XY network of six spins with a mode that reaches three spins

With Pauli matrices X, Y, Z, and no cut-off on the quanta, whose energy is the unit,
H = h + a†a + gV(a + a†), g = 0.6,
h = 0.5(X₁ + X₂ + X₃ + X₄ + X₅ + X₆) + X₁X₂ + Y₁Y₂ + X₁X₅ + Y₁Y₅ + X₂X₃ + Y₂Y₃ + X₂X₄ + Y₂Y₄ + X₂X₅ + Y₂Y₅ + X₂X₆ + Y₂Y₆ + X₃X₄ + Y₃Y₄ + X₃X₆ + Y₃Y₆ + X₄X₅ + Y₄Y₅ + X₄X₆ + Y₄Y₆,
V = X₁ + X₂ + X₃.
Enclose the lowest energy E.

Bounds are rounded outwards (lower ones down, upper ones up). Gaps come from the printed numbers.

h has the lowest level −6.833. With |A|² = A†A, dropping |a + gV|² leaves h − 0.36V² ≥ −8.017, where
V² = 3 + 2(X₁X₂ + X₁X₃ + X₂X₃).
The bound ignores the commutators
C = [h, V] = −2i(Y₁Z₂ + Z₁Y₂ + Z₁Y₅ + Y₂Z₃ + Z₂Y₃ + Z₂Y₄ + Z₂Y₅ + Z₂Y₆ + Z₃Y₄ + Z₃Y₆),
D = [V, C] = −8(Y₁Y₂ − Z₁Z₂ + Y₂Y₃ − Z₂Z₃) − 4(Y₁Y₅ + Y₂Y₄ + Y₂Y₅ + Y₂Y₆ + Y₃Y₄ + Y₃Y₆),
C†C = 40 + 8(X₁X₂ + Z₁Z₂ + Y₁Y₃ + Z₁Z₃ + Y₁Y₄ + Y₁Y₅ + Y₁Y₆ + X₂X₃ + Y₂Y₄ + Y₂Y₅ + Y₂Y₆ + Y₃Y₄ + Y₃Y₅ + Y₃Y₆ + Y₄Y₅ + Y₅Y₆) + 16(Z₂Z₃ + Y₄Y₆) + 8(Y₁Z₂Z₃Y₄ + Z₁Y₂Z₃Y₄ + Z₁Y₂Z₃Y₅ + Z₁Z₂Y₃Y₅ + Y₁Z₂Z₃Y₆ + Z₁Y₂Z₃Y₆ + Z₁Z₂Y₄Y₅ + Z₁Z₂Y₅Y₆ + Z₁Z₃Y₄Y₅ + Z₁Z₃Y₅Y₆ + Z₂Z₃Y₄Y₅ + Z₂Z₃Y₅Y₆) + 16Z₂Z₃Y₄Y₆.

Eigenstates have ⟨[H, Va]⟩ = ⟨(C − V)a − gV²⟩ = 0. Adding cg times this and its adjoint turns the square into |a + g(1 − c)V − gcC|², and leaves h − g²[(1 + c²)V² − c(1 − c)D + c²C†C]. Its lowest level, a lower bound on E for any c, is at least −7.922 at c = 0.03, −7.881 at 0.05, −7.856 at 0.1, −7.942 at 0.15 and −8.160 at 0.2 (near the best of eleven values tried, 20 ms in all). For c = 0.1 the operator is
h − 0.3636V² + 0.0324D − 0.0036C†C = −1.2348 + 0.5(X₁ + X₂ + X₃ + X₄ + X₅ + X₆) + 0.244(X₁X₂ + X₂X₃) + 0.7408(Y₁Y₂ + Y₂Y₃) + 0.2304Z₁Z₂ − 0.7272X₁X₃ − 0.0288(Y₁Y₃ + Z₁Z₃ + Y₁Y₄ + Y₁Y₆ + Y₃Y₅ + Y₅Y₆) + X₁X₅ + X₂X₄ + X₂X₅ + X₂X₆ + X₃X₄ + X₃X₆ + X₄X₅ + X₄X₆ + 0.8416(Y₁Y₅ + Y₂Y₄ + Y₂Y₅ + Y₂Y₆ + Y₃Y₄ + Y₃Y₆) + 0.2016Z₂Z₃ + 0.9712Y₄Y₅ + 0.9424Y₄Y₆ − 0.0288(Y₁Z₂Z₃Y₄ + Z₁Y₂Z₃Y₄ + Z₁Y₂Z₃Y₅ + Z₁Z₂Y₃Y₅ + Y₁Z₂Z₃Y₆ + Z₁Y₂Z₃Y₆ + Z₁Z₂Y₄Y₅ + Z₁Z₂Y₅Y₆ + Z₁Z₃Y₄Y₅ + Z₁Z₃Y₅Y₆ + Z₂Z₃Y₄Y₅ + Z₂Z₃Y₅Y₆) − 0.0576Z₂Z₃Y₄Y₆.

The adiabatic bound works with the coordinate q = (a + a†)/2 instead. The zero-point energy of an oscillator of frequency κ gives a†a ≥ (1 − κ²)q² − (1 − κ)/2, and what is left can be minimized at each q. The lowest level of h + 1.2qV is concave in q, so it lies above its chords, and its slope is at most 3.6 in size. At q = −2.4, −2, …, 2.4 it is at least −11.721, −10.43, −9.213, −8.143, −7.375, −6.935, −6.833, −7.336, −8.001, −9.005, −10.243, −11.566, −12.926. With κ = 0.1 the worst piece is −4.951 − 3.3075q + 0.99q² − 0.45, at q ≈ 1.670, so E ≥ −8.164. A finer and wider grid gives −8.161 at κ = 0.1, and a coherent state at q = 1.6 gives E ≤ −7.682.

Ritz gives −7.153 with 1 quantum, −7.320 with 2, −7.570 with 4, −7.7378 with 8 and −7.7455446 with 16. From below, E ≥ x if every 64×64 pivot Fₙ = h + n − x − (n + 1)g²VFₙ₊₁⁻¹V is positive, where a completed square shows Fₙ ≥ n/2 for large n. With that and Ritz at 26 quanta, E is in [−7.7455449, −7.7455447] (0.1 s). Relative to the shift from h's level (≈ 0.913) the gaps are 30% (square), 12% (commutator) and 46% (adiabatic).

uncertified means | h | V² | D | C†C
lowest level at c = 0 | −5.60 | 6.71 | 10.79 | 29.81
at c = 0.1 | −5.49 | 6.84 | 7.22 | 29.92
Ritz state, with ⟨a†a⟩ ≈ 2.3 | −5.30 | 7.23 | 7.80 | 33.72

As g varies, with the lower bounds on the left:
g | square | commutator (c) | adiabatic (κ) | E | coherent state
0.15 | −6.866 | −6.860 (0.1) | −6.987 (0.85) | [−6.857, −6.856] | −6.853
0.3 | −6.974 | −6.949 (0.1) | −7.169 (0.7) | [−6.934, −6.933] | −6.920
0.45 | −7.231 | −7.156 (0.1) | −7.403 (0.45) | [−7.101, −7.100] | −7.051
0.6 | −8.017 | −7.856 (0.1) | −8.161 (0.1) | [−7.746, −7.745] | −7.682
0.9 | −11.611 | −11.454 (0.05) | −11.892 (0.05) | [−11.408, −11.407] | −11.397
1.2 | −17.081 | −16.965 (0.03) | −17.436 (0) | [−16.939, −16.938] | −16.929